Freezing one spin at a time: a lower bound for a 15-site piece of the square lattice in the Hubbard model

The sites, with one orbital each, lie on a square grid:

     1   2   3   4
 5   6   7   8   9  10
11  12          13  14  15

The 19 nearest-neighbour bonds are 1–2–3–4, 5–6–7–8–9–10, 11–12, 13–14–15, 1–6, 2–7, 3–8, 4–9, 5–11, 6–12, 9–13 and 10–14. The Hamiltonian is H = −t Σ hᵢⱼ + U Σ nᵢ↑nᵢ↓, where hᵢⱼ = Σσ (c†ᵢσ cⱼσ + h.c.) hops along a bond. Here t = 1 and U = 1, so energies are in units of t.

We bound E₀, the lowest energy of this finite lattice model with 14 electrons, from below using only 15×15 matrices.

Bounds are rounded outwards (lower ones down, upper ones up), unless marked “about”. Gaps and percentages come from the printed numbers.

The one-electron levels are ±2.808, ±2.351, ±1.851, ±1.233, ±0.628, ±0.496 and 0 (three times), so 14 free electrons leave an open shell, with two in the three orbitals at 0. Minimizing the one-body part and the interaction separately gives about −18.73. From above, the best determinant found, with Sᶻ = 1, gives −15.721 and a matrix-product state of bond dimension 200 gives E₀ ≤ −15.948, a correlation energy of 0.227.

Every multiplet has a state with seven electrons of each spin. Write H = H↑ + H↓, where H↑ has the up spins' one-body terms and half of the interaction. The down electrons don't move in H↑ (a Falicov–Kimball model), so its minimum is found by freezing them on seven sites, raising those by 0.5, and filling the lowest seven levels. H↓ has the same minimum. There are 6,435 patterns, in 3,465 symmetry classes, and all were bounded in interval arithmetic in 0.1 s. These are the lowest eight and the highest two. A bond is cut if just one of its ends holds a frozen electron.

frozen on | equivalent patterns | bonds cut | moving electrons there | energy ≥
{2, 4, 6, 10, 11, 13, 15} | 1 | 16 | 1.99 | −8.2484
{2, 4, 8, 10, 11, 13, 15} | 1 | 15 | 1.97 | −8.2321
{4, 6, 8, 10, 11, 13, 15} | 1 | 16 | 1.98 | −8.2303
{2, 4, 6, 8, 10, 13, 15} | 1 | 17 | 1.99 | −8.2276
{1, 3, 5, 7, 10, 12, 13} | 1 | 16 | 2.04 | −8.2240
{2, 6, 8, 10, 11, 13, 15} | 1 | 17 | 2.01 | −8.2226
{2, 4, 6, 8, 10, 11, 13} | 1 | 18 | 2.03 | −8.2177
{1, 5, 7, 10, 12, 13, 14} | 1 | 12 | 2.08 | −8.2135
{1, 6, 7, 8, 9, 14, 15} | 1 | 10 | not unique | −7.7799
{1, 3, 6, 7, 8, 9, 14} | 1 | 12 | not unique | −7.7793

With {2, 4, 6, 10, 11, 13, 15} frozen, the filled levels are −2.646, −2.122, −1.642, −1.022, −0.470, −0.347 and 0, and the next is 0.500. Before rounding, the filled levels add up to the table's first energy, so E₀ ≥ 2×(−8.2484) = −16.4968. That closes 80% of the distance from −18.73 to the upper bound and leaves 242% of the correlation energy.

Nothing yet makes the frozen and the moving electrons share one density, as the two spins do at Sᶻ = 0 in any multiplet. Adding Σ wᵢ(nᵢ↑ − nᵢ↓) to H↑ and subtracting it from H↓ leaves H unchanged, and keeps the halves mirror images. A moving electron now pays wᵢ and a frozen one −wᵢ. The table gives mean densities per spin and site for the pattern above, each rounded on its own, and tuned values of w, with w₁ = 0.

equivalent sites | frozen | moving | trial state | w
1 | 0 | 0.60 | 0.49 | 0
2 | 1 | 0.34 | 0.42 | −0.03
3 | 0 | 0.62 | 0.48 | −0.01
4 | 1 | 0.32 | 0.42 | −0.04
5, 12 | 0 | 0.79 | 0.49 | −0.09
6 | 1 | 0.34 | 0.42 | −0.03
7 | 0 | 0.57 | 0.49 | −0.01
8 | 0 | 0.47 | 0.50 | −0.01
9 | 0 | 0.59 | 0.49 | −0.01
10, 13 | 1 | 0.19 | 0.48 | −0.1
11 | 1 | 0.32 | 0.43 | −0.04
14 | 0 | 0.59 | 0.49 | 0
15 | 1 | 0.28 | 0.43 | −0.04

lowest patterns now | bonds cut | filled levels' sum ≥ | Σw over the pattern | energy ≥
{2, 4, 5, 6, 8, 12, 15} | 13 | −8.4669 | −0.33 | −8.1369
{2, 6, 8, 10, 11, 13, 15} | 17 | −8.4853 | −0.35 | −8.1353
{2, 4, 6, 8, 10, 13, 15} | 17 | −8.4853 | −0.35 | −8.1353
{2, 4, 5, 6, 8, 12, 14} | 15 | −8.4245 | −0.29 | −8.1345
{2, 4, 6, 8, 10, 11, 13} | 18 | −8.4830 | −0.35 | −8.1330
{2, 4, 8, 10, 11, 13, 15} | 15 | −8.4918 | −0.36 | −8.1318

So E₀ ≥ 2×(−8.1369) = −16.2738, and the gap shrinks by 41%, to 144% of the correlation energy. For other U and electron numbers N the same steps give:

U | N | a lowest pattern at w = 0 | bonds cut | E₀ ≥ | with tuned w | E₀ ≤ (determinant)
−4 | 14 | {1, 3, 5, 7, 9, 12, 14} | 19 | −39.049 | −38.784 | −36.129
0.5 | 14 | {2, 4, 6, 10, 11, 13, 15} | 16 | −17.551 | −17.430 | −17.219
2 | 14 | {2, 4, 8, 10, 11, 13, 15} | 15 | −14.734 | −14.392 | −12.854
4 | 14 | {2, 4, 8, 10, 11, 13, 15} | 15 | −12.308 | −11.809 | −8.978
8 | 14 | {4, 5, 8, 10, 12, 13, 15} | 14 | −9.587 | −8.941 | −5.651
16 | 14 | {4, 5, 8, 10, 12, 13, 15} | 14 | −7.317 | −6.769 | −3.871
1 | 8 | {1, 8, 10, 15} | 8 | −15.789 | −15.533 | −15.360
1 | 10 | {1, 5, 10, 13, 15} | 9 | −16.739 | −16.362 | −15.997
1 | 12 | {4, 5, 10, 12, 13, 15} | 11 | −17.184 | −16.528 | −16.185
1 | 16 | {1, 3, 5, 7, 8, 9, 12, 14} | 16 | −15.497 | −15.274 | −14.721
1 | 18 | {1, 2, 3, 6, 7, 8, 9, 11, 14} | 11 | −14.184 | −13.528 | −13.185
1 | 20 | {2, 3, 4, 5, 6, 7, 8, 9, 11, 14} | 9 | −11.739 | −11.362 | −10.997